Rydberg blockade on a 14-site patch of the kagome lattice, at detuning Δ = 6

14 atoms sit on a triangular grid of spacing 1 (dots are empty):
   .   1   .   .
 2   3   4   5   6
   7   .   8   .
 9  10  11  12  13
   .  14   .   .
A radius of 1.9 blockades 35 pairs. No such pair may be doubly excited. In units of half the Rabi frequency, H = −Σ σˣᵢ − Δk on the allowed configurations, where k counts excited atoms and Δ = 6. Bound the lowest energy E₀.

Bounds, including those on Hψ/ψ, ⟨k⟩ and the cliques' levels, are rounded outwards (lower ones down, upper ones up) unless marked ≈. Widths come from the printed bounds.

Keeping the blockade only inside the cliques {1,4,5}, {2,3,7}, {6,13}, {8,11,12}, {9,10,14} enlarges the space, which can only lower the energy. Each clique is then a superatom whose drive grows as √size, with lowest level −(6 + √(36 + 4×3))/2 > −6.465 and −(6 + √(36 + 4×2))/2 > −6.317, so E₀ ≥ −4×6.465 − 6.317 = −32.177.

Off-diagonal elements are ≤ 0, so E₀ ≥ min Hψ/ψ for any ψ > 0 (Barta). The N(k) configurations with k excitations leave at most F(k) atoms free to be excited. Take ψ = 2.3ᵏ. Then Hψ/ψ (last column) is lowest for an excited set that leaves the most free:
k | N | such a set | its free atoms | F | −k/2.3 − 6k − 2.3F ≥
0 | 1 | {} | {1…14} | 14 | −32.2
1 | 14 | {6} | {1,2,3,4,7,9,10,11,12,14} | 10 | −29.44
2 | 56 | {5,13} | {2,3,7,9,10,11,14} | 7 | −28.97
3 | 74 | {1,6,12} | {7,9,10} | 3 | −26.21
4 | 29 | {2,4,6,10} | {12} | 1 | −28.04
5 | 2 | {2,4,6,10,12} | {} | 0 | −32.18
So this ψ gives E₀ ≥ −32.20. From above, ψ = 17ᵏ weights the rows by N×289ᵏ, mostly k = 4 (4.78%) and k = 5 (95.18%). The unrounded weights give ⟨k⟩ ≥ 4.9513, so E₀ ≤ −(6 + 2/17)⟨k⟩ ≤ −30.29.

Now let ψ be any function of k. Barta gives E₀ ≥ −30.86 if every ratio r(k) = ψ(k+1)/ψ(k) has F(k)r(k) ≤ 30.86 − 6k − k/r(k−1). Rounding each down:
  r(0) = 30.86/14 → 2.204
  r(1) = (30.86 − 6 − 1/2.204)/10 → 2.44
  r(2) = (30.86 − 12 − 2/2.44)/7 → 2.577
  r(3) = (30.86 − 18 − 3/2.577)/3 → 3.898
  r(4) = (30.86 − 24 − 4/3.898)/1 → 5.833
and finally 30.86 − 30 − 5/5.833 ≈ 0.0028 ≥ 0. This is a tridiagonal eigenproblem with squared off-diagonals (k+1)F(k) = 14, 20, 21, 12, 5. Rayleigh's upper bound replaces F(k) by its mean (k+1)N(k+1)/N(k), giving 14, 2²×56/14 ≈ 16.0, 3²×74/56 ≈ 11.9, 4²×29/74 ≈ 6.27, 5²×2/29 ≈ 1.72.

Or each excited atom brings its own factor:
atoms | neighbours | factor | true occupation ≈
6, 13 | 6: {5,8,13} | 2.96 | 0.49
1, 14 | 1: {2,3,4,5} | 0.52 | <0.0001
2, 9 | 2: {1,3,7,9} | 2.96 | 0.49
5, 12 | 5: {1,4,6,8,12} | 2.96 | 0.49
3, 10 | 3: {1,2,4,7,8,10} | 2.96 | 0.49
4, 11 | 4: {1,3,5,7,8,11} | 2.96 | 0.49
7 | 7: {2,3,4,9,10,11} | 0.52 | <0.0001
8 | 8: {3,4,5,6,10,11,12,13} | 0.52 | <0.0001
Of the 176 configurations, none is worse than the first of these three:
  {1,7,8,14} excited, none free: −24 − 4/0.52 ≥ −31.693
  {2,4,6,10,12} excited, none free: −30 − 5/2.96 ≥ −31.690
  none excited, all free: −4×0.52 − 10×2.96 ≥ −31.680
So E₀ ≥ −31.693, against −32.20 with one factor.

Barta's and Rayleigh's bounds, each optimized separately, with parameters counted after symmetry and widths relative to the 0.81181 that driving provably gains below −30:
  ψ(k), from the two tridiagonal eigenvalues (5 parameters): [−30.8575, −30.2993], 69%
  a factor per excited atom (8 parameters): [−31.6888, −30.5779], 137%
  × a function of k (12 parameters): [−30.8545, −30.5793], 34%
  × a factor per free atom (20 parameters): [−30.8183, −30.7998], 2.3%
  × pair factors at distance 2 in the blockade graph (40 parameters): [−30.81212, −30.81147], 0.080%
  eigenvector (all 176 configurations): [−30.81182, −30.81181]

With 40 parameters, the ψ found by minimizing ⟨H⟩ has min Hψ/ψ ≈ −127.40, while Barta's best ψ has ⟨H⟩ ≈ −30.8106.

Eigenvectors also give E₀ ≥ −29.5953 at Δ = 5.75 and −32.0309 at 6.25. By concavity in Δ, the ground state's ⟨k⟩ lies between 4(30.81181 − 29.5953) = 4.86604 and 4(32.0309 − 30.81181) = 4.87636. So a measurement finds one of the 2 maximum independent sets with probability ≥ ⟨k⟩ − 4 ≥ 0.86604 (numerically 0.88).